Diamagnetism and the Landau bound combined

(a) A particle in the plane has H = Π² + V, where Π = p − A and ħ = 2m = 1. The field curl A is B = 3r/2 + 8, and V = 2r² + 3r. Enclose its lowest energy E₀ over all angular momenta.
(b) As in (a), with V = 3r² + 3r.
(c) As in (a), with V = 4r² + 3r.

Bounds are rounded outwards (lower ones down, upper ones up). Gaps and percentages come from the rounded numbers as printed.

(a) As [Π₁, Π₂] = iB, Π² − B is a square. By the diamagnetic inequality also Π² ≥ div W − W² for any radial field W, with div W = W′ + W/r. Mixing them in shares θ and 1 − θ gives H ≥ U = V + θB + (1 − θ)(div W − W²).

θ = 1 has U = 2r² + 9r/2 + 8, and so E₀ ≥ 8.

θ = 0 with W = r + 1/2 has
  U = 2r² + 3r + (−r² − r + 7/4 + 1/(2r)) = r² + 2r + 7/4 + 1/(2r)
  r(U − 15/4) = r³ + 2r² − 2r + 1/2 = 2(r − 1/2)² + r³ ≥ 0
so E₀ ≥ 15/4 = 3.75.

θ = 9/10 with W = 4r + 2 has
  U = 2r² + 3r + (9/10)(3r/2 + 8) + (1/10)(−16r² − 16r + 4 + 2/r) = 2r²/5 + 11r/4 + 38/5 + 1/(5r)
  r(U − 91/10) = 2r³/5 + 11r²/4 − 3r/2 + 1/5 = (r − 1/4)²(2r/5 + 11/4) + (1/5)(r − 3/8)² ≥ 0
so E₀ ≥ 91/10 = 9.1.

Upper bound. Take A azimuthal, of size r²/2 + 4r. Radial states see the potential r⁴/4 + 4r³ + 18r² + 3r. The state ψ = e^(−a²r²/2) has ⟨rⁿ⁺²⟩/⟨rⁿ⟩ = (n + 2)/(2a²) and ⟨r⟩ = √π/(2a), and kinetic energy a². So ⟨H⟩ = a² + 1/(2a⁴) + 3√π/a³ + 18/a² + 3√π/(2a), which has a minimum near a = 2.23, and a = 9/4 gives E₀ ≤ 81/16 + 128/6561 + 64√π/243 + 32/9 + 2√π/3 < 10.2861.

So 9.1000 ≤ E₀ ≤ 10.2861, a gap of 14% of ⟨Π²⟩ (8.69). Numerically (uncertified) E₀ ≈ 10.28433. On the same scale the lower bounds 8.0000, 3.7500 and 9.1000 miss it by 26%, 75% and 14%, and the upper by 0.020%.

(b) θ = 1 has U = 3r² + 9r/2 + 8, and so E₀ ≥ 8.

θ = 0 with W = 3r/2 + 1/2 has
  U = 3r² + 3r + (−9r²/4 − 3r/2 + 11/4 + 1/(2r)) = 3r²/4 + 3r/2 + 11/4 + 1/(2r)
  r(U − 9/2) = 3r³/4 + 3r²/2 − 7r/4 + 1/2 = (r − 1/2)²(3r/4 + 2) + r²/4 + r/16 ≥ 0
so E₀ ≥ 9/2 = 4.5.

θ = 9/10 with W = 5r + 1 has
  U = 3r² + 3r + (9/10)(3r/2 + 8) + (1/10)(−25r² − 10r + 9 + 1/r) = r²/2 + 67r/20 + 81/10 + 1/(10r)
  r(U − 37/4) = r³/2 + 67r²/20 − 23r/20 + 1/10 = (529/160)(r − 4/23)² + r³/2 + 7r²/160 ≥ 0
so E₀ ≥ 37/4 = 9.25.

Upper bound. Take A azimuthal, of size r²/2 + 4r. Radial states see the potential r⁴/4 + 4r³ + 19r² + 3r. The state ψ = e^(−a²r²/2) has ⟨rⁿ⁺²⟩/⟨rⁿ⟩ = (n + 2)/(2a²) and ⟨r⟩ = √π/(2a), and kinetic energy a². So ⟨H⟩ = a² + 1/(2a⁴) + 3√π/a³ + 19/a² + 3√π/(2a), which has a minimum near a = 2.25, and a = 7/3 gives E₀ ≤ 49/9 + 81/4802 + 81√π/343 + 171/49 + 9√π/14 < 10.51.

So 9.25 ≤ E₀ ≤ 10.51, a gap of 14% of ⟨Π²⟩ (8.71). Numerically (uncertified) E₀ ≈ 10.483. On the same scale the lower bounds 8.00, 4.50 and 9.25 miss it by 29%, 69% and 14%, and the upper by 0.31%.

(c) θ = 1 has U = 4r² + 9r/2 + 8, and so E₀ ≥ 8.

θ = 0 with W = 2r + 1/2 has
  U = 4r² + 3r + (−4r² − 2r + 15/4 + 1/(2r)) = r + 15/4 + 1/(2r)
  r(U − 41/8) = r² − 11r/8 + 1/2 = (r − 11/16)² + 7/256 ≥ 0
so E₀ ≥ 41/8 = 5.125.

θ = 9/10 with W = 6r + 1 has
  U = 4r² + 3r + (9/10)(3r/2 + 8) + (1/10)(−36r² − 12r + 11 + 1/r) = 2r²/5 + 63r/20 + 83/10 + 1/(10r)
  r(U − 47/5) = 2r³/5 + 63r²/20 − 11r/10 + 1/10 = (121/40)(r − 2/11)² + 2r³/5 + r²/8 ≥ 0
so E₀ ≥ 47/5 = 9.4.

Upper bound. Take A azimuthal, of size r²/2 + 4r. Radial states see the potential r⁴/4 + 4r³ + 20r² + 3r. The state ψ = e^(−a²r²/2) has ⟨rⁿ⁺²⟩/⟨rⁿ⟩ = (n + 2)/(2a²) and ⟨r⟩ = √π/(2a), and kinetic energy a². So ⟨H⟩ = a² + 1/(2a⁴) + 3√π/a³ + 20/a² + 3√π/(2a), which has a minimum near a = 2.27, and a = 7/3 gives E₀ ≤ 49/9 + 81/4802 + 81√π/343 + 180/49 + 9√π/14 < 10.693.

So 9.400 ≤ E₀ ≤ 10.693, a gap of 15% of ⟨Π²⟩ (8.74). Numerically (uncertified) E₀ ≈ 10.6787. On the same scale the lower bounds 8.000, 5.125 and 9.400 miss it by 31%, 64% and 15%, and the upper by 0.16%.